Delsarte–Yudin bounds for 44 particles on the sphere S³ with the dome-shaped repulsion max(0, 1 − (r/1.1)²)²

N = 44 classical particles lie on the unit sphere in ℝ⁴, and r is the chord between two. The energy E sums max(0, 1 − (r/1.1)²)² over all 946 pairs, and E₀ is its minimum. Particles may coincide.

Bounds are rounded outwards (lower ones down, upper ones up). Gaps and the slack on the trial come from the printed bounds, and shares of the slack are rounded so that they add up.

Write max(0, 1 − (r/1.1)²)² as f(t), with t = x·y = 1 − r²/2. The zonal polynomials of S³ are P₁ = t, P₂ = (4t² − 1)/3, P₃ = 2t³ − t, P₄ = (16t⁴ − 12t² + 1)/5, P₅ = (16t⁵ − 16t³ + 3t)/3, … By the addition theorem, each structure factor S_k = 1 + (1/22) Σ_pairs P_k(t) is a sum of squares. For h = Σ c_k P_k,
E = 968 c₀ − 22 h(1) + Σ_pairs (f − h) + 22 Σ_(k≥1) c_k S_k,
so E₀ ≥ 968 c₀ − 22 h(1) if h ≤ f and c₁, c₂, … ≥ 0. Numerically f = 0.0612 + 0.196 P₁ + 0.300 P₂ + 0.293 P₃ + 0.181 P₄ + 0.0410 P₅ − 0.0444 P₆ − 0.0490 P₇ − 0.00822 P₈ + … The negative P₆ term rules out h = f.

Linear programs find h, and interval arithmetic proves h ≤ f. The dual optimum (uncertified) gives a particle w partners at each contact point t, and its first negative S_k shows the least degree worth trying next. Up to degree 2 nothing beats h = 0 noticeably.
degree | t (w) with w ≥ 0.01 | f(t) | lower bound | next S_k ≤ −0.002 (k ≤ 20) | seconds
3 | −0.52 (20.8), 0.443 (22.2) | 0, 0.006 | 3.1 | S₄ = −6.8 | 0.06
4 | −1 (2.8), −0.321 (22.7), 0.52 (17.3), 1 (0.17) | 0, 0, 0.043, 1 | 19.74 | S₅ = −5.8 | 0.04
5 | −0.849 (5.1), −0.297 (19.2), 0.456 (17.8), 1 (0.94) | 0, 0, 0.01, 1 | 24.60 | S₈ = −2.1 | 0.07
8 | −1 (0.86), −0.771 (5.1), −0.282 (18.4), 0.457 (17.7), 1 (0.94) | 0, 0, 0, 0.011, 1 | 24.75 | S₉ = −1.9 | 0.05
11 | −0.922 (3), −0.545 (6.7), −0.245 (14.7), 0.454 (17.7), 1 (1) | 0, 0, 0, 0.01, 1 | 24.96 | – | 0.06

The best of 300 descents puts the particles on 23 sites, to within r = 0.02: 21 sites holding 2 and 2 sites holding 1. Between sites t runs from −0.999 to 0.652. Its S_k start 0.0038, 0.014, 0.026, 0.067, 0.35, 6.0, 3.0, 0.77. Its verified energy gives 24.96 ≤ E₀ ≤ 28.12. Relative to the upper bound, the gap is 89% at degree 3, 30% at 4, 13% at 5, 12% at 8 and 11% at 11.

A short certificate is exactly
h = 0.0479 + 0.168 P₁ + 0.274 P₂ + 0.278 P₃ + 0.176 P₄ + 0.056 P₅,
with h ≤ f proved on 13 subintervals. It has h(1) = 0.9999 against f(1) = 1, so E₀ ≥ 24.36. Its slack on the trial is 3.76. From unrounded values, the S_k supply 25.3% of that, including S₂ (2.2%), S₃ (4.2%), S₄ (6.9%) and S₅ (11.6%). The table shares out the rest, assigning the trial's pairs to the nearest local minimum of f − h.
t | P₁, P₂, P₃, P₄, P₅ | f | h | pairs | share of slack
−0.864 | −0.864, 0.662, −0.426, 0.192, 0.008 | 0 | −0.0001 | 80 | 2.4%
−0.293 | −0.293, −0.219, 0.243, 0.018, −0.17 | 0 | −0.0003 | 464 | 25.3%
0.456 | 0.456, −0.056, −0.266, −0.161, 0.055 | 0.0102 | 0.0099 | 381 | 46.9%
1 | 1, 1, 1, 1, 1 | 1.0000 | 0.9999 | 21 | 0.1%

The same h gives E₀ ≥ 0.02395N² − 0.49995N for every N.
N | lower | trial's sites × occupancy | upper
42 | 21.24 | 21×2 | 24.55
43 | 22.78 | 20×2 + 3×1 | 26.31
44 | 24.36 | 21×2 + 2×1 | 28.12
45 | 26.00 | 21×2 + 3×1 | 29.87
46 | 27.68 | 22×2 + 2×1 | 31.55

Must particles come close? If all pairs have r ≥ r₀, h ≤ f is only needed there, and degree 20 gives E ≥ 25.68 for r₀ = 0.2, E ≥ 27.04 for r₀ = 0.3 and E ≥ 28.59 for r₀ = 0.4. The last exceeds the upper bound, so every ground state has a pair with r < 0.4.